Density-matrix bounds for carbodiimide (HNCNH) as the orbital space grows

The model geometry is C2, with these bond lengths in Å: each C–N 1.22; N1–H1, N2–H2 0.99. Angles: N1–C–N2 180°, H1–N1–C 126°. Dihedral: H1–N1–N2–H2 −98°. H(M) is the Coulomb Hamiltonian of 10 electrons in the 5 highest filled orbitals of restricted Hartree–Fock/cc-pVDZ and the first M − 5 of their MP2 natural virtual orbitals, with 6 inner orbitals (4 a, 2 b) kept full. This finite model is defined by its integrals in double precision, and its lower bounds say nothing about the continuum.

Orbitals (C2 labels; main atomic weights; outer means beyond the valence shells):
1 (b): σ(C–N, N–H); N 2p 57%, H 1s 25%
2 (a): π(C–N); N 2p 57%, C 2p 37%
3 (b): π(C–N); N 2p 58%, C 2p 36%
4 (a): nonbonding; N 2p 86%
5 (b): nonbonding; N 2p 90%
6 (b): π*(C–N); C 2p 57%, N 2p 37%
7 (a): π*(C–N); C 2p 56%, N 2p 39%
8 (a): σ*(C–N); C 2s 41%, N 2p 34%, non-valence 11%
9 (a), 10 (b): outer N p
11 (b): σ*(C–N); N 2p 29%, C 2p 24%, non-valence 32%

E(M) is its lowest singlet eigenvalue, in millihartree (mEh) from the Hartree–Fock determinant Φ, at −147.9081 hartree. How tight are the lower bounds at M = 7, 8, 10 and 11, and does a bound for one space hold in the next?

Energy bounds are rounded outwards (lower ones down, upper ones up), and the tabulated MP2, CCSD and CCSD(T) energies towards E. The gaps and percentages that follow come from the printed numbers.

⟨H⟩ is linear in the one- and two-electron density matrices (the moments), so its minimum under conditions that every state obeys is a lower bound, here certified in interval arithmetic. The minimizing moments are called the optimum. With annihilators a, occupations n = a†a and their total N, ⟨B†B⟩ ≥ 0 for any linear combination B of monomials aa (D), a†a† (Q) or a†a (G). For aaa (T1) or a†aa (T2), the three-electron terms cancel in ⟨B†B + BB†⟩ ≥ 0. The moments are spin-invariant, and obey the sum rules ⟨X(N − 10)⟩ = ⟨XS_z⟩ = 0 for X = 1 or a†a.

The MP2 occupations of orbitals 6 to 11 are 0.047, 0.047, 0.012, 0.0098, 0.0095, 0.0083. Full CI gives the trial states Ψ, which are numerically exact.
M | determinants | totally symmetric singlet functions | distinct moments | E ≤
7 | C(7,5)² = 441 | 104 | 353 | −68.2487
8 | C(8,5)² = 3,136 | 600 | 580 | −85.805
10 | C(10,5)² = 63,504 | 9,752 | 1,355 | −115.71
11 | C(11,5)² = 213,444 | 30,592 | 1,957 | −129.47

Lower bounds, each with its gap over the correlation energy −E(M) and its seconds (– was not run):
M | DQ | DQG | DQG+T1 | DQG+T1+T2
7 | −192.9 (183%, 0.08) | −71.17 (4.3%, 0.2) | −70.83 (3.8%, 0.3) | −68.3687 (0.18%, 2.2)
8 | −378 (341%, 0.2) | −91.24 (6.3%, 0.3) | −89.82 (4.7%, 0.8) | −86.044 (0.28%, 6.6)
10 | −992 (757%, 2.3) | −131.79 (14%, 2.3) | −123.49 (6.7%, 7.0) | –
11 | −1392 (975%, 2.9) | −151.2 (17%, 5.2) | −140.39 (8.4%, 13) | –

At M = 7 (moments are uncertified), the DQG optimum violates T2, for example on orbitals 2, 3 [π(C–N)] and 6, 7 [π*(C–N)]. Take B₁ = a†₂↓a₇↑a₃↓ and B₂ = a†₂↓a₆↓a₂↑ (braces are anticommutators).
rounded mean of | Ψ | DQG
{B₁†, B₁} = (1−n₂↓)n₃↓n₇↑ + n₂↓(1−n₃↓)(1−n₇↑) = n₂↓ − n₂↓n₃↓ − n₂↓n₇↑ + n₃↓n₇↑ | 0.0101 | 0.0117
{B₂†, B₂} = n₂↑(1−n₂↓)n₆↓ + (1−n₂↑)n₂↓(1−n₆↓) | 0.0040 | 0.0021
{B₁†, B₂} = [(1−n₂↓) + n₂↓]a†₃↓a†₇↑a₆↓a₂↑ = a†₃↓a†₇↑a₆↓a₂↑ | 0.0052 | 0.0055
In the last column the cross term's size exceeds the Cauchy–Schwarz limit √(0.0117×0.0021) = 0.0050. For B = B₁ − 2B₂, ⟨B†B + BB†⟩ = 0.0117 + 4×0.0021 − 4×0.0055 = −0.0019, against 0.0053 in Ψ. Alone, this 2×2 block gains next to nothing.

At M = 8, the DQG optimum violates T1, for example on orbitals 2 [π(C–N)], 5 [nonbonding], 7 [π*(C–N)] and 8 [σ*(C–N)]. Take B₁ = a₅↓a₅↑a₂↑, B₂ = a₈↓a₈↑a₂↑ and B₃ = a₇↓a₇↑a₂↑.
rounded mean of | Ψ | DQG
{B₁†, B₁} = n₂↑n₅↑n₅↓ + (1−n₂↑)(1−n₅↑)(1−n₅↓) = 1 − n₂↑ − n₅↑ − n₅↓ + n₂↑n₅↑ + n₂↑n₅↓ + n₅↑n₅↓ | 0.96279 | 0.96188
{B₂†, B₂} = n₂↑n₈↑n₈↓ + (1−n₂↑)(1−n₈↑)(1−n₈↓) | 0.00979 | 0.01111
{B₃†, B₃} = n₂↑n₇↑n₇↓ + (1−n₂↑)(1−n₇↑)(1−n₇↓) | 0.00890 | 0.00954
{B₁†, B₂} = [n₂↑ + (1−n₂↑)]a†₅↑a†₅↓a₈↓a₈↑ = a†₅↑a†₅↓a₈↓a₈↑ | −0.00639 | −0.00911
{B₁†, B₃} = [n₂↑ + (1−n₂↑)]a†₅↑a†₅↓a₇↓a₇↑ = a†₅↑a†₅↓a₇↓a₇↑ | −0.08385 | −0.09340
{B₂†, B₃} = [n₂↑ + (1−n₂↑)]a†₈↑a†₈↓a₇↓a₇↑ = a†₈↑a†₈↓a₇↓a₇↑ | 0.00162 | 0.00384
For B = B₁ − 3B₂ + 10B₃, the last column gives ⟨B†B + BB†⟩ = 0.96188 + 9×0.01111 + 100×0.00954 + 6×0.00911 − 20×0.09340 − 60×0.00384 = −0.02787, against 0.20504 in Ψ. Alone, this 3×3 block gains next to nothing.

At M = 10, the DQG optimum violates T1, for example on orbitals 3 [π(C–N)], 6 [π*(C–N)], 8 [σ*(C–N)] and 9 [outer N p]. Take B₁ = a₉↑a₆↑a₃↑ and B₂ = a₈↑a₆↑a₃↑.
rounded mean of | Ψ | DQG
{B₁†, B₁} = n₃↑n₆↑n₉↑ + (1−n₃↑)(1−n₆↑)(1−n₉↑) = 1 − n₃↑ − n₆↑ − n₉↑ + n₃↑n₆↑ + n₃↑n₉↑ + n₆↑n₉↑ | 0.0016 | 0.0006
{B₂†, B₂} = n₃↑n₆↑n₈↑ + (1−n₃↑)(1−n₆↑)(1−n₈↑) | 0.0028 | 0.0004
{B₁†, B₂} = [n₃↑n₆↑ − (1−n₃↑)(1−n₆↑)]a†₉↑a₈↑ = −(1 − n₃↑ − n₆↑)a†₉↑a₈↑ | 0.0012 | 0.0019
In the last column the cross term's size exceeds the Cauchy–Schwarz limit √(0.0006×0.0004) = 0.0005. For B = B₁ − B₂, ⟨B†B + BB†⟩ = 0.0006 + 0.0004 − 2×0.0019 = −0.0028, against 0.0020 in Ψ. Alone, this 2×2 block gives E ≥ −131.66, closing 0.8% of the gap.

The best bounds enclose the fall in E at each step. The last two columns name the first trial state that lies below the smaller space's lower bound.
step | at least | at most | undercuts DQG | undercuts DQ
7 → 8 | −68.3687 − (−85.805) = 17.4363 | −68.2487 − (−86.044) = 17.7953 | M = 8 | none here
8 → 10 | −86.044 − (−115.71) = 29.666 | −85.805 − (−123.49) = 37.685 | M = 10 | none here
10 → 11 | −123.49 − (−129.47) = 5.98 | −115.71 − (−140.39) = 24.68 | none here | none here
So a bound does not carry over: the best one for M = 7, 8 or 10 is provably false in the next space.

Floating-point approximations, and the side of E(M) on which the bounds put them:
M | MP2 | CCSD | CCSD(T)
7 | −55.3 above | −63.7 above | −67.50 above
8 | −74.2 above | −81.1 above | −85.37 above
10 | −102.6 above | −111.9 above | −115.13 above
11 | −116.7 above | −125.6 above | −128.78 above
With all 41 virtual orbitals, MP2 gives −243.3.